Quantum Max Cut on a graph with 12 vertices and 15 edges, with weights

On 12 qubits, hᵢⱼ = (1 − SWAPᵢⱼ)/2 projects on a singlet. Bound the top eigenvalue λ of Σ w hᵢⱼ over the 15 edges:
w = 3 on 1–6, 7–8
w = 2 on 3–4, 4–6, 7–11, 10–11
w = 1 on 1–2, 2–3, 4–5, 5–6, 6–7, 7–12, 8–9, 9–10, 11–12

Bounds are rounded outwards (lower ones down, upper ones up). Percentages come from the printed bounds, and the share of λ that the matching achieves is rounded down.

Any state's score bounds λ from below. A maximum cut, {1,2,4,5,7,9,10,12} | {3,6,8,11}, misses 1–2, 4–5, 7–12, 9–10, and scores 19/2 as a product state. Singlets on the matching 1–6, 3–4, 7–8, 10–11 leave 1/4 on the other edges, and score 10 + 13/4 = 13.25.

From above, a star of d edges has Σh ≤ (d+1)/2, so the positive parts of 2⟨h⟩ − 1 form a fractional matching. Its dual, yᵢ + yⱼ ≥ w with y = 2 on {6,7} and 1 on {1,3,4,8,10,11} (0 elsewhere), gives λ ≤ (23 + 10)/2 = 16.5.

Squares of Hermitian operators are nonnegative, and expand by h² = h and {hᵢⱼ, hᵢₖ} = (hᵢⱼ + hᵢₖ − hⱼₖ)/2. Images are under (1 8)(2 9)(3 10)(4 11)(5 12)(6 7).
  (4 − 2h₁,₂ − 3h₁,₆)² = 16 − 9h₁,₂ − 12h₁,₆ − 3h₂,₆, weight 8, 2 images
  (3 − 2(h₂,₃ + h₃,₄))² = 9 − 6(h₂,₃ + h₃,₄) − 2h₂,₄, weight 12, 2 images
  (8 − 5h₃,₄ − 4(h₄,₅ + h₄,₆))² = 64 − 35h₃,₄ − 30(h₄,₅ + h₄,₆) − 10(h₃,₅ + h₃,₆) − 8h₅,₆, weight 2, 2 images
  (5 − 3h₁,₆ − 2h₄,₆ − (h₅,₆ + h₆,₇))² = 25 − 15h₁,₆ − 11h₄,₆ − 6(h₅,₆ + h₆,₇) − 3h₁,₄ − 1.5(h₁,₅ + h₁,₇) − (h₄,₅ + h₄,₇) − 0.5h₅,₇, weight 2, 2 images
  (7 − 5h₁,₆ − 3h₄,₆ − 2h₅,₆ − h₆,₇)² = 49 − 30h₁,₆ − 21h₄,₆ − 15h₅,₆ − 8h₆,₇ − 7.5h₁,₄ − 5h₁,₅ − 2.5h₁,₇ − 3h₄,₅ − 1.5h₄,₇ − h₅,₇, weight 3, 2 images
The weighted sum is ≥ 0, with constant 2×8×16 + 2×12×9 + 2×2×64 + 2×2×25 + 2×3×49 = 1122. Dropping non-edges, each coefficient of −h should reach 72w:
  1–2, 8–9: 8×9 = 72
  1–6, 7–8: 8×12 + 2×15 + 3×30 = 216
  2–3, 9–10: 12×6 = 72
  3–4, 10–11: 12×6 + 2×35 = 142, short by 2 each
  4–5, 11–12: 2×30 + 2×1 + 3×3 = 71, short by 1 each
  4–6, 7–11: 2×30 + 2×11 + 3×21 = 145
  5–6, 7–12: 2×8 + 2×6 + 3×15 = 73
  6–7: 2×2×6 + 2×3×8 = 72
Since h ≤ 1, λ ≤ (1122 + 6)/72 < 15.6667.

Diagonalization certifies 14.61201 ≤ λ ≤ 14.61202. Measured from the lower end, the stars are 13% off and these squares 7.2%. At level k of a hierarchy, a semidefinite program finds the best sum of squares of degree-k polynomials in Paulis or swaps:
  Pauli level 1 (36 moments): λ ≤ 18.8953, 29% off
  swap level 1 (801 moments, 0.3 s): λ ≤ 14.6823, 0.48% off
  Pauli level 2 (801 moments, 0.6 s): λ ≤ 14.6202, 0.056% off
  swap level 1 plus products of two edges (2213 moments, 5 s): λ ≤ 14.61204, <0.001% off

Uncertified ⟨h⟩ at swap level 1 (in brackets, the top eigenstate), for one edge of each symmetry class: 0.44 (0.40) on 1–2, 0.92 (0.95) on 1–6, 0.60 (0.62) on 2–3, 0.83 (0.83) on 3–4, 0.61 (0.62) on 4–5, 0.35 (0.30) on 4–6, 0.38 (0.39) on 5–6, 0.37 (0.32) on 6–7. The relaxation puts 4.017 on the 10 pairs within {1,2,3,4,6}, where a total spin ≥ 1/2 allows (5 − 1)(5 + 3)/8 = 4. That constraint with its symmetry images gives 14.6748, closing 11% of the gap. Summed before rounding, the relaxation puts 3.139 on 1–2, 1–6, 2–3, 3–4, 4–6 (unweighted), whose top eigenvalue is ≈ 3.118. That constraint with its symmetry images gives 14.6686, closing 19% of the gap.

Total spin 6 scores 0. For each lower total spin S, the top eigenvalue, and its bound from swap level 1 with ⟨hS²⟩ = S(S+1)⟨h⟩ imposed:
  S = 5, irrep [11,1], dimension 12 − 1 = 11: 5.160; bound 5.161
  S = 4, irrep [10,2], dimension 66 − 12 = 54: 9.312; bound 9.407
  S = 3, irrep [9,3], dimension 220 − 66 = 154: 11.652; bound 12.152
  S = 2, irrep [8,4], dimension 495 − 220 = 275: 13.897; bound 14.032
  S = 1, irrep [7,5], dimension 792 − 495 = 297: 14.265; bound 14.588
  S = 0, irrep [6,6], dimension 924 − 792 = 132: 14.612; bound 14.681
Only S = 0 has a bound reaching λ.

By the printed squares alone, the matching achieves 13.25/15.6667 ≥ 84.5% of λ.